Barta's rule for hard-core bosons on a pentagon

The bonds ⟨ij⟩ are 1–2, 1–5, 2–3, 3–4, 4–5. N bosons, at most one to a site, have H = Σ [V nᵢnⱼ + t(bᵢ†bⱼ + bⱼ†bᵢ)]. Does Barta's rule, that E₀ ≥ min Hψ/ψ for positive ψ, apply to the lowest level E₀ of the sector named? Enclose that level.
  (a) N = 2; t = 2; V = −1; even under the site swap (1 2)(3 5)
  (b) N = 2; t = 1; V = 6; even under the site swap (1 2)(3 5)
  (c) N = 2; t = 1; V = −2; even under the site swap (1 2)(3 5)

Bounds are rounded outwards (lower ones down, upper ones up). Percentages come from the rounded numbers as printed.

(a) The amplitudes (with their weights) are ψ₁ on 11000 (1), ψ₂ on 10100 (2), ψ₃ on 10010 (2), ψ₄ on 10001 (2), ψ₅ on 00110 (2), ψ₆ on 00101 (1). The weight w counts the configurations that share an amplitude, up to a sign. H is symmetric for the squared norm Σ wψ², and ⟨H⟩ = Σ wψ(Hψ)/Σ wψ². Now
  (Hψ)₁ = −ψ₁ + 4ψ₂
  (Hψ)₂ = 2ψ₁ + 2ψ₃ + 2ψ₄ + 2ψ₆
  (Hψ)₃ = 2ψ₂ + 2ψ₃ + 2ψ₄ + 2ψ₅
  (Hψ)₄ = 2ψ₂ + 2ψ₃ − ψ₄
  (Hψ)₅ = 2ψ₃ − ψ₅ + 2ψ₆
  (Hψ)₆ = 4ψ₂ + 4ψ₅
The rule needs every off-diagonal element of H to be negative or zero. Around ψ₃ → ψ₂ → ψ₄ → ψ₃ the elements are 2, 2, 2. An odd number are positive, and changing the signs of amplitudes keeps the elements' product. So they cannot all be made negative, and the rule does not apply.

For an upper bound, ψ = (7, −8, 3, 2, −6, 10) has Hψ = (−39, 44, −18, −12, 32, −56) and ⟨H⟩ = (−273 − 704 − 108 − 48 − 384 − 560)/(49 + 128 + 18 + 8 + 72 + 100) = −2077/375 ≤ −5.5386. Yet (1, 2, 2, 1, 1, 2) goes to (7, 12, 12, 7, 7, 12), from which the rule would give the false E₀ ≥ 6.

Making every off-diagonal element negative can only lower E₀, as replacing ψ by |ψ| shows, and then the rule holds. That matrix maps (6, 8, 5, 5, 6, 9) to (−38, −50, −28, −31, −34, −56), so E₀ ≥ −19/3 ≥ −6.3334. Completing squares keeps the signs:
  ⟨ψ|H + 6|ψ⟩ = (1/5)(5ψ₁ + 4ψ₂)² + (2/3)(2ψ₂ + 2ψ₅ + 3ψ₆)² + (2/5)(2ψ₂ + 2ψ₃ + 5ψ₄)² + (2/33)(−4ψ₂ + 6ψ₃ + 11ψ₅)² + (4/2695)(49ψ₂ + 53ψ₃)² + (1972/245)ψ₃² ≥ 0,
so E₀ ≥ −6.

Hence −6 ≤ E₀ ≤ −5.5386, a gap of 10% of the trial energy's depth below the best unsymmetrized configuration (at −1). Numerically (uncertified) E₀ ≈ −5.5418, so the lower bound has over 99% of the slack.

(b) Now
  (Hψ)₁ = 6ψ₁ + 2ψ₂
  (Hψ)₂ = ψ₁ + ψ₃ + ψ₄ + ψ₆
  (Hψ)₃ = ψ₂ + ψ₃ + ψ₄ + ψ₅
  (Hψ)₄ = ψ₂ + ψ₃ + 6ψ₄
  (Hψ)₅ = ψ₃ + 6ψ₅ + ψ₆
  (Hψ)₆ = 2ψ₂ + 2ψ₅
Around ψ₃ → ψ₂ → ψ₄ → ψ₃ the elements are 1, 1, 1, so again the rule does not apply.

For an upper bound, ψ = (2, −10, 4, 1, −2, 12) has Hψ = (−8, 19, −7, 0, 4, −24) and ⟨H⟩ = (−16 − 380 − 56 − 16 − 288)/(4 + 200 + 32 + 2 + 8 + 144) = −126/65 ≤ −1.9384. Yet (2, 1, 1, 3, 3, 1) goes to (14, 7, 8, 20, 20, 8), from which the rule would give the false E₀ ≥ 20/3.

With its off-diagonal elements made negative, H maps (3, 10, 5, 2, 2, 11) to (−2, −21, −9, −3, −4, −24), so E₀ ≥ −24/11 ≥ −2.1819. Better,
  ⟨ψ|H + 2|ψ⟩ = (1/2)(4ψ₁ + ψ₂)² + 2(ψ₂ + ψ₅ + ψ₆)² + (2/7)(−ψ₂ + ψ₃ + 7ψ₅)² + (1/4)(ψ₂ + ψ₃ + 8ψ₄)² + (1/84)(9ψ₂ + 19ψ₃)² + (7/6)ψ₃² ≥ 0,
so E₀ ≥ −2.

Hence −2 ≤ E₀ ≤ −1.9384, a gap of 3.2% of the trial energy's depth below the best unsymmetrized configuration (at 0). Numerically E₀ ≈ −1.9475, so the lower bound has 85% of the slack.

(c) Now
  (Hψ)₁ = −2ψ₁ + 2ψ₂
  (Hψ)₂ = ψ₁ + ψ₃ + ψ₄ + ψ₆
  (Hψ)₃ = ψ₂ + ψ₃ + ψ₄ + ψ₅
  (Hψ)₄ = ψ₂ + ψ₃ − 2ψ₄
  (Hψ)₅ = ψ₃ − 2ψ₅ + ψ₆
  (Hψ)₆ = 2ψ₂ + 2ψ₅
Around ψ₃ → ψ₂ → ψ₄ → ψ₃ the elements are 1, 1, 1, so again the rule does not apply.

For an upper bound, ψ = (10, −7, 3, 3, −8, 9) has Hψ = (−34, 25, −9, −10, 28, −30) and ⟨H⟩ = (−340 − 350 − 54 − 60 − 448 − 270)/(100 + 98 + 18 + 18 + 128 + 81) = −1522/443 ≤ −3.4356. Yet (1, 3, 3, 1, 1, 3) goes to (4, 8, 8, 4, 4, 8), from which the rule would give the false E₀ ≥ 8/3.

With its off-diagonal elements made negative, H maps (12, 10, 6, 9, 9, 10) to (−44, −37, −22, −34, −34, −38), so E₀ ≥ −19/5 = −3.8. Better,
  ⟨ψ|H + 7/2|ψ⟩ = (1/6)(3ψ₁ + 4ψ₂)² + (1/3)(2ψ₂ + 2ψ₃ + 3ψ₄)² + (1/3)(2ψ₃ + 3ψ₅ + 2ψ₆)² + (1/27)(9ψ₂ + 2ψ₃ + 6ψ₆)² + (1/270)(−32ψ₃ + 15ψ₆)² + (323/135)ψ₃² ≥ 0,
so E₀ ≥ −7/2.

Hence −3.5 ≤ E₀ ≤ −3.4356, a gap of 4.5% of the trial energy's depth below the best unsymmetrized configuration (at −2). Numerically E₀ ≈ −3.4383, so the lower bound has 96% of the slack.